Size consistency of a 2-RDM bound: the π electrons of carbonyl fluoride with its O–C bond stretched to 1.35 Å, far from the π electrons of thionitrous acid with its N–O bond stretched to 2.10 Å

A. Carbonyl fluoride (CF₂O, SMILES O=C(F)F, with its heavy atoms numbered from the left), with its O–C bond stretched from 1.16 to 1.35 Å. We keep 6 electrons in 4 atom-centred combinations of RHF/6-31G orbitals, and freeze the other 26. They are 1 = p(O), 2 = p(C), 3 = p(F3), 4 = p(F4).

B. Thionitrous acid (HNOS, SMILES SN=O), with its N–O bond stretched from 1.20 to 2.10 Å. Bond lengths in Å: S–N 1.68. We keep 4 electrons in 3 localized RHF/6-31G orbitals, and freeze the other 28. Filled in the mean field: 5 = p(O), 6 = π(S–N). Empty: 7 = π*(S–N).

H = Σ h_pq E_pq + ½ Σ (pq|rs)(E_pq E_rs − δ_qr E_ps), where E_pq = a_p†a_q + b_p†b_q, and a and b annihilate up and down electrons. Our bounds are for this finite model, defined by these rounded integrals, with h_pq = h_qp, (pq|rs) = (qp|rs) = (rs|pq) and all others zero. All energies are in millihartree.
h11 = −2021, h22 = −2263, h33 = −2623, h44 = −2623, h55 = −1628, h66 = −1252, h77 = −1036, h12 = −98, h13 = 3, h14 = 3, h23 = −106, h24 = −106, h56 = −4, h57 = −25, h67 = 22
(11|11) = 802, (11|22) = 346, (11|33) = 214, (11|44) = 214, (22|22) = 660, (22|33) = 354, (22|44) = 354, (33|33) = 931, (33|44) = 241, (44|44) = 931, (55|55) = 785, (55|66) = 169, (55|77) = 232, (66|66) = 429, (66|77) = 358, (77|77) = 623
(12|12) = 4, (23|23) = 3, (24|24) = 3, (57|57) = 5, (67|67) = 84
(11|12) = −14, (11|13) = 6, (11|14) = 6, (11|23) = −4, (11|24) = −4, (22|12) = −8, (22|23) = −3, (22|24) = −3, (33|12) = −6, (33|13) = 7, (33|23) = −13, (33|24) = −2, (33|34) = 3, (44|12) = −6, (44|14) = 7, (44|23) = −2, (44|24) = −13, (44|34) = 3, (55|56) = −7, (55|57) = 43, (55|67) = −32, (66|56) = −1, (66|57) = −12, (66|67) = 41, (77|56) = 9, (77|57) = −24, (77|67) = −121
(12|13) = −1, (12|14) = −1, (56|57) = −1, (56|67) = −5, (57|67) = 5

A and B are so far apart that they don't interact, but we treat them as one system, with one electron removed, so N = 9. Does the error of a lower bound add over the two, and how cheaply can we bound the energy E of the lowest doublet to within 0.5, using no density matrix that covers a whole molecule? The variational 2-RDM (two-electron reduced density matrix) lower bound, or bootstrap, is a semidefinite program. Its unknowns are the one- and two-body moments (expectation values), and it minimizes ⟨H⟩ under conditions that the true state meets. The moments that it finds, the minimizer, need not be those of any state. They can be taken real, and averaged over spin rotations, the changes of orbitals' signs that leave H unchanged and a common phase of A's orbitals. For an open shell, averaging over rotations makes the program smaller but the bound weaker. We start with the sum rules ⟨N⟩ = 9, ⟨E_pq N⟩ = 9⟨E_pq⟩ and ⟨S²⟩ = ¾, and with ⟨O†O⟩ ≥ 0 for every O that removes two electrons (the P condition), adds two (Q) or moves one (G). At each step we try further conditions, going on to larger ones, up to a limit, if none gains much. We shortlist them by their results, and from that list keep the cheapest that meets the target, or else the cheapest that gains at least two thirds as much as the best.

For orbital 1, say, α1 = a1†a1, β1 = b1†b1, α1′ = 1 − α1, n1 = E11, q1 = n1 − 1, S1 is its spin, and s1 and d1 project on single and double occupation. A configuration lists the number of electrons in each orbital. The upper bound comes from a trial state, here the lowest doublet eigenvector, at −12999.19. Its main configurations, with their weights rounded down, are 1122210 24.4%, 1122120 23.9%, 2022210 14.2%, 2022120 13.9%, 2121210 2.3%, 2112210 2.3%. Numbers are computed in floating point unless they are called proved. Proved bounds are rounded outwards. Unproved energies and gains can be off by 1 in their last digit, as we round them so that they add up. Working uses the printed numbers, an expectation value given without working uses the unrounded moments, and a 0 may be a small number rounded.

The best way to share the electrons is A with 6 electrons and spin 0, at −9594.7440, and B with 3 electrons and spin ½, at −3404.4413. On each alone, P, Q and G leave gaps of 0.00 and 0.86, which add up to 0.86. H has no terms that link A and B, so equally good minimizers can differ in the moments that do, and a difference or violation there may cost no energy.

Step 1. P, Q and G give −13019.37, which leaves a gap of 20.18. We show a few of the moments, rounded, in units of 10⁻³. We mostly pick ones that differ a lot from the trial state's, or that a test below depends on.
moment | meaning | trial state | minimizer
q1 | excess electrons in p(O) of A | 377 | 213
q5 | excess electrons in p(O) of B | 485 | 645
q6 | excess electrons in π(S–N) of B | 450 | 592
s1 | p(O) of A singly occupied | 577 | 718
q5q6 | excess electrons in p(O) of B times excess electrons in π(S–N) of B | −9 | 265
E23 | an electron from p(F3) of A to p(C) of A | 321 | 388
E24 | an electron from p(F4) of A to p(C) of A | 321 | 388
Against the trial state, the minimizer changes the terms of H that move no electrons by −39.9. Among the others, it saves most on moving an electron from p(F3) of A to p(C) of A (−16.8), then an electron from p(F4) of A to p(C) of A (−16.8), then a pair from π(S–N) of B to π*(S–N) of B (−9.0).

From the trial state to the minimizer, A's mean number of electrons goes 6.0000 → 5.6690, its variance 0.0000 → 0.0559 and its squared spin 0.0000 → 0.2762. A's energy changes by +151.66, and B's by −171.84.

At each step we separately build a bound on each molecule's own energy, and may reserve a numbered test for one of them, even if other kinds of test promise more. To find the other numbered tests, we scan thousands of simple inequalities at the minimizer, and pick a few that it breaks, favouring short ones with a large estimated gain. For contrast, we sometimes add one that it meets.

(1) X = β5 + α6 + β6 + α7 + β7 − 2 takes integer values, so X(X − 1) ≥ 0.
⟨½X(X − 1)⟩ = ⟨3 − 2 β5 − 2 α6 − 2 β6 − 2 α7 − 2 β7 + β5α6 + β5β6 + β5α7 + β5β7 + α6β6 + α6α7 + β6α7 + α6β7 + β6β7 + α7β7⟩ = 3000 − 2(823) − 2(796) − 2(796) − 2(47) − 2(47) + 624 + 627 + 25 + 18 + 617 + 1 + 14 + 14 + 1 + 29 = −48, which is impossible. The trial state gives 0.

(2) X = q5 + q6 + n7 − 1, the electrons in molecule B less 3, takes integer values, so X² ≥ X.
⟨X⟩ = ⟨q5 + q6 + n7 − 1⟩ = 645 + 592 + 93 − 1000 = 330
⟨X²⟩ = ⟨3 − 2 q5 − 2 q6 − n7 − s5 − s6 + 2 d7 + 2 q5q6 + 2 q5n7 + 2 q6n7⟩ = 3000 − 2(645) − 2(592) − 93 − 351 − 359 + 2(29) + 2(265) + 2(−7) + 2(−64) = 169
⟨½X(X − 1)⟩ = ½(169) − ½(330) = −80.5, which is impossible. The trial state gives 0.

(3) Let F be the part of H on molecule A.
Diagonalizing it for each number of electrons and spin that can occur there, and rounding down to eighths, shows that F is at least: (0, 0) 0, (1, ½) −2678.625, (2, 0) −5057.625, (2, 1) −5051.375, (3, ½) −6796, (3, 3/2) −6715.125, (4, 0) −8082.875, (4, 1) −8102.125, (4, 2) −7817, (5, ½) −9084.5, (5, 3/2) −8776.625, (6, 0) −9594.75, (6, 1) −9410.5, (7, ½) −9486.125, (8, 0) −8864.
With X = n1 + n2 + n3 + n4 − 6, it follows that F ≥ L = −9594.75 − 510 X. This is a subsystem constraint.
As plain numbers, the minimizer has ⟨F⟩ = −9443.08 and ⟨X⟩ = −0.331, so ⟨F − L⟩ = −9443.08 + 9594.75 + 510(−0.331) = −17.14, which is impossible. The trial state gives 0.01.

Erdahl's T1 condition is ⟨O†O + OO†⟩ ≥ 0 for any sum O of products of three annihilators. The three-body terms cancel. T2 is like T1, but for products of a creator followed by two annihilators. Braces limit O to some orbitals. Three sets in braces give the orbitals for each of O's three factors. Doublet or quartet limits O to that spin. We can ask that a few orbitals have a positive reduced density matrix, with only the electron numbers and spins that the other orbitals can complete. Its higher moments are new unknowns, shared with any other condition on those orbitals.
A condition's cost is its number of Lagrange multipliers: one for an equation or inequality, and r(r + 1)/2 for each spin block with r rows, which makes 3724 for P, Q and G. Its least eigenvalue is that of its matrix at the current minimizer, in the moments' units, with a row for each distinct product of operators. Its gain is the rise in the bound when we add it and solve again. A density matrix has a row for each allowed state. Higher moments are chosen to make the least eigenvalue as large as possible, even where kept conditions share them.
We usually include T1 or T2 on one whole molecule, drawn at random. To search for good orbitals for another condition, we estimate the gains of many choices, solve with up to three of the most promising, and list the best. Other candidates may just take the orbitals of a numbered test. In all we solve with 16 conditions, and list 11.
condition | cost | least eigenvalue | gain
(2) alone | 1 | – | 16.48
(3) alone | 1 | – | 15.32
(1) alone | 1 | – | 16.60
(2) for every choice of orbitals | 35 | – | 16.48
doublet T1 on {5,6,7} | 36 | −25 | 8.84
quartet T1 on {1,2,3,4,6} | 55 | −14 | 3.44
T2 on {7}†{1,2}{2,3,4} | 81 | −8.7 | 0.78
density matrix of {1,2,4} | 104 | −0.35 | 1.89
(1) for every choice of orbitals | 105 | – | 17.88
doublet T2 on {7}†{1,2,3}{1,2,3,4} | 120 | −10 | 0.58
T2 on {5,6,7} | 423 | −2.2 | 0.05
We keep (1) alone, and the gap falls to 3.58.

Step 2. The unit is now 10⁻⁴.
moment | meaning | trial state | minimizer
q5 | excess electrons in p(O) of B | 4854 | 5041
s6 | π(S–N) of B singly occupied | 5078 | 4172
q5n7 | excess electrons in p(O) of B times electrons in π*(S–N) of B | 66 | −220
S1·S5 | spin correlation of p(O) of A and p(O) of B | 0 | 146
E23 | an electron from p(F3) of A to p(C) of A | 3207 | 3426

A's mean number of electrons goes 6.0000 → 5.9146, its variance 0.0000 → 0.0338 and its squared spin 0.0000 → 0.0520. A's energy changes by +36.334, and B's by −39.918.

(4) This tests the amplitude for moving two electrons from π(S–N) of B to p(O) of B and π*(S–N) of B with the T1 operators u = a5b5a7 and v = a5a6b6, writing (u,v) for ⟨u†v + vu†⟩.
(u,u) = ⟨α5β5α7 + α5′β5′α7′⟩ = ⟨1 − α5 − β5 − α7 + α5β5 + α5α7 + β5α7⟩ = 10000 − 7521 − 7521 − 380 + 5058 + 63 + 207 = −94, which is already impossible
(v,v) = ⟨α5α6β6 + α5′α6′β6′⟩ = ⟨1 − α5 − α6 − β6 + α5α6 + α5β6 + α6β6⟩ = 10000 − 7521 − 7527 − 7527 + 5171 + 5176 + 5441 = 3213
(u,v) = ⟨−a7†b5†b6a6⟩ = −258
For O = 9u + v, (O,O) = 81(−94) + 3213 + 18(−258) = −9045, which is impossible. The trial state gives 260.

(5) The spin of p(O) of A can couple to π*(S–N) of B only while that holds one electron, and S1·S7 is −¾ in a singlet and ¼ in a triplet. So S1·S7 ≤ ¼ s7.
⟨¼ s7 − S1·S7⟩ = ¼(374) − 40 = 53.5, so it holds. The trial state gives 95.

(6) X = α5 + β5 + α6 + α7 + β7 − 2 takes integer values, so X(X − 1) ≥ 0.
⟨½X(X − 1)⟩ = ⟨3 − 2 α5 − 2 β5 − 2 α6 − 2 α7 − 2 β7 + α5β5 + α5α6 + β5α6 + α5α7 + β5α7 + α5β7 + β5β7 + α6α7 + α6β7 + α7β7⟩ = 30000 − 2(7521) − 2(7521) − 2(7527) − 2(380) − 2(380) + 5058 + 5171 + 5176 + 63 + 207 + 207 + 63 + 46 + 163 + 193 = −311, which is impossible. The trial state gives 0.

We solve with 16 conditions, and list 9.
condition | cost | least eigenvalue | gain
(6) alone | 1 | – | 1.28
(4) with any coefficients | 3 | −114 | 0.65
doublet T1 on {5}{6,7}{5,6,7} | 21 | −124 | 1.42
T2 on {6}†{5,6}{6,7} | 34 | −57 | 0.07
T1 on {5,6,7} | 37 | −148 | 1.56
doublet T2 on {5,6,7}†{6}{1,2} | 78 | −176 | 0.05
density matrix of {1,3,4} | 104 | −0.09 | 0.00
quartet T1 on {1,2,3,4,5,6} | 210 | −68 | 1.27
T2 on {5,6,7} | 423 | −109 | 0.32
The last addition has raised the gain of T2 on {5,6,7} from 0.05 to 0.32. We keep (6) alone, and the gap falls to 2.30.

Step 3.
moment | meaning | trial state | minimizer
q5 | excess electrons in p(O) of B | 4854 | 5008
S1·S6 | spin correlation of p(O) of A and π(S–N) of B | 0 | 40
S5·S7 | spin correlation of p(O) of B and π*(S–N) of B | −96 | −252
E23 | an electron from p(F3) of A to p(C) of A | 3207 | 3309
E24 | an electron from p(F4) of A to p(C) of A | 3207 | 3309

A's mean number of electrons goes 6.0000 → 5.9682, its variance 0.0000 → 0.0126 and its squared spin 0.0000 → 0.0165. A's energy changes by +12.59, and B's by −14.89.

(7) This tests the spins and occupations of molecule B with the T1 operators u = a5a6b7, v = a5b6a7 and w = b5a6a7.
(u,u) = ⟨α5α6β7 + α5′α6′β7′⟩ = ⟨1 − α5 − α6 − β7 + α5α6 + α5β7 + α6β7⟩ = 235
(v,v) = ⟨α5β6α7 + α5′β6′α7′⟩ = ⟨1 − α5 − β6 − α7 + α5β6 + α5α7 + β6α7⟩ = 31
(w,w) = ⟨β5α6α7 + β5′α6′α7′⟩ = ⟨1 − β5 − α6 − α7 + β5α6 + β5α7 + α6α7⟩ = 81
(u,v) = ⟨−a6†b7†b6a7⟩ = −118
(u,w) = ⟨−a5†b7†b5a7⟩ = −168
(v,w) = ⟨−a5†b6†b5a6⟩ = 36
For O = u + v + w, (O,O) = 235 + 31 + 81 + 2(−118) + 2(−168) + 2(36) = −153, which is impossible. The trial state gives 0.

The Brillouin conditions are ⟨[H, E_pq]⟩ = 0, which holds in any eigenstate.
We solve with 13 conditions, and list 8.
condition | cost | least eigenvalue | gain
Brillouin conditions | 21 | – | 0.01
T1 on {5,6,7} | 37 | −50 | 0.61
density matrix of {1,2,4} | 104 | −0.33 | 0.10
doublet T2 on {5,6,7}†{7}{5,6,7} | 120 | −12 | 0.02
quartet T1 on {1,2,3,4,5,7} | 210 | −28 | 0.40
doublet T1 on {1,2,3,4} | 210 | −33 | 1.17
T2 on {5,6,7}†{5,6}{6,7} | 276 | −59 | 0.10
T2 on {5,6,7} | 423 | −59 | 0.13
We keep doublet T1 on {1,2,3,4}, and the gap falls to 1.13.

Step 4.
moment | meaning | trial state | minimizer
d7 | π*(S–N) of B doubly occupied | 133 | 168
S1·S6 | spin correlation of p(O) of A and π(S–N) of B | 0 | 40
S5·S7 | spin correlation of p(O) of B and π*(S–N) of B | −96 | −212
E75 | an electron from p(O) of B to π*(S–N) of B | −1115 | −1337
E76² | a pair from π(S–N) of B to π*(S–N) of B | −1574 | −1727
Against the trial state, the minimizer changes the terms of H that move no electrons by +0.74. Among the others, it saves most on moving a pair from π(S–N) of B to π*(S–N) of B (−1.28), then an electron from p(O) of B to π*(S–N) of B (−1.11), then an electron from p(F3) of A to p(C) of A (−0.55).

A's mean number of electrons goes 6.0000 → 5.9931, its variance 0.0000 → 0.0047 and its squared spin 0.0000 → 0.0029. A's energy changes by +3.11, and B's by −4.24.

(8) This tests the amplitude for moving an electron from p(O) of B to π(S–N) of B with the T2 operators u = b7†a5a7 and v = b7†a6a7.
(u,u) = ⟨α5α7β7′ + α5′α7′β7⟩ = ⟨β7 + α5α7 − α5β7 − α7β7⟩ = 347 + 102 − 244 − 168 = 37
(v,v) = ⟨α6α7β7′ + α6′α7′β7⟩ = ⟨β7 + α6α7 − α6β7 − α7β7⟩ = 347 + 39 − 150 − 168 = 68
(u,v) = ⟨a6†a5α7 − a6†a5β7⟩ = 7 − (−71) = 78
For O = u − v, (O,O) = 37 + 68 − 2(78) = −51, which is impossible. The trial state gives 25.6. Mixing in 51/76.6 ≈ 67% of the trial state would repair it, so alone it can close at most that much of the gap.

We solve with 14 conditions, and list 9.
condition | cost | least eigenvalue | gain
(8) alone | 1 | – | 0.10
T2 on {7}†{7}{5,6} | 13 | −28 | 0.10
doublet T1 on {5,7}{5,7}{6,7} | 21 | −32 | 0.36
T1 on {5,6,7} | 37 | −38 | 0.81
density matrix of {4,6,7} | 104 | −2.6 | 0.30
quartet T1 on {1,2,3,5,6,7} | 210 | −33 | 0.11
T2 on {5,6,7}†{5,6}{5,6,7} | 345 | −75 | 0.46
doublet T2 on {5,6,7} | 378 | −81 | 0.45
T2 on {1,2,3,4} | 2380 | −4.0 | 0.08
The last addition has raised the gain of T1 on {5,6,7} from 0.61 to 0.81. We keep T1 on {5,6,7}, and the gap falls to 0.32.

In place of our additions, the density matrices of {1,2,3,4} and {5,6,7} would treat each molecule exactly, cost 951 and leave 0.00. Since H conserves A's number of electrons, we could also fix it with further sum rules, and take the least of the bounds for all possible numbers. For those nearest the trial state's, P, Q and G alone then give −12965.23 for 5, −13000.09 for 6 and −12200.43 for 7.

T2′ extends T2 by letting each of its two squares add its own single annihilators, on any of the same orbitals, to O.
Our four additions cost 249, and meet the target. Leaving out each addition in turn would lose 0.04, 0.01, 1.37 and 0.81. So (6), the costliest that the target can spare, could now be dropped, which would save 1 and leave a gap of 0.33. For comparison, P, Q and G would leave 0.34 with all of T1 at a cost of 6958, or 13.96 with all of T2′ at a cost of 74781.

For the member of the multiplet with Sz = S, which S₊ annihilates, instead of the average over rotations, P, Q and G alone would cost 10675 and leave an energy gap of 9.65.

For the conditions that we kept, the Lagrange multipliers write H as a constant plus terms with nonnegative expectation values (a sum-of-squares certificate, too long to print). Rounding them and the trial state, checking in exact arithmetic and rounding the result outwards proves −12999.51 ≤ E ≤ −12999.18.
Evaluating the certificate in the trial state shows where the remaining gap is, rounded so as to add up: 0.03 in P, 0.12 in Q, 0.01 in G and 0.16 in doublet T1 on {1,2,3,4}. The other conditions have under 0.01 each.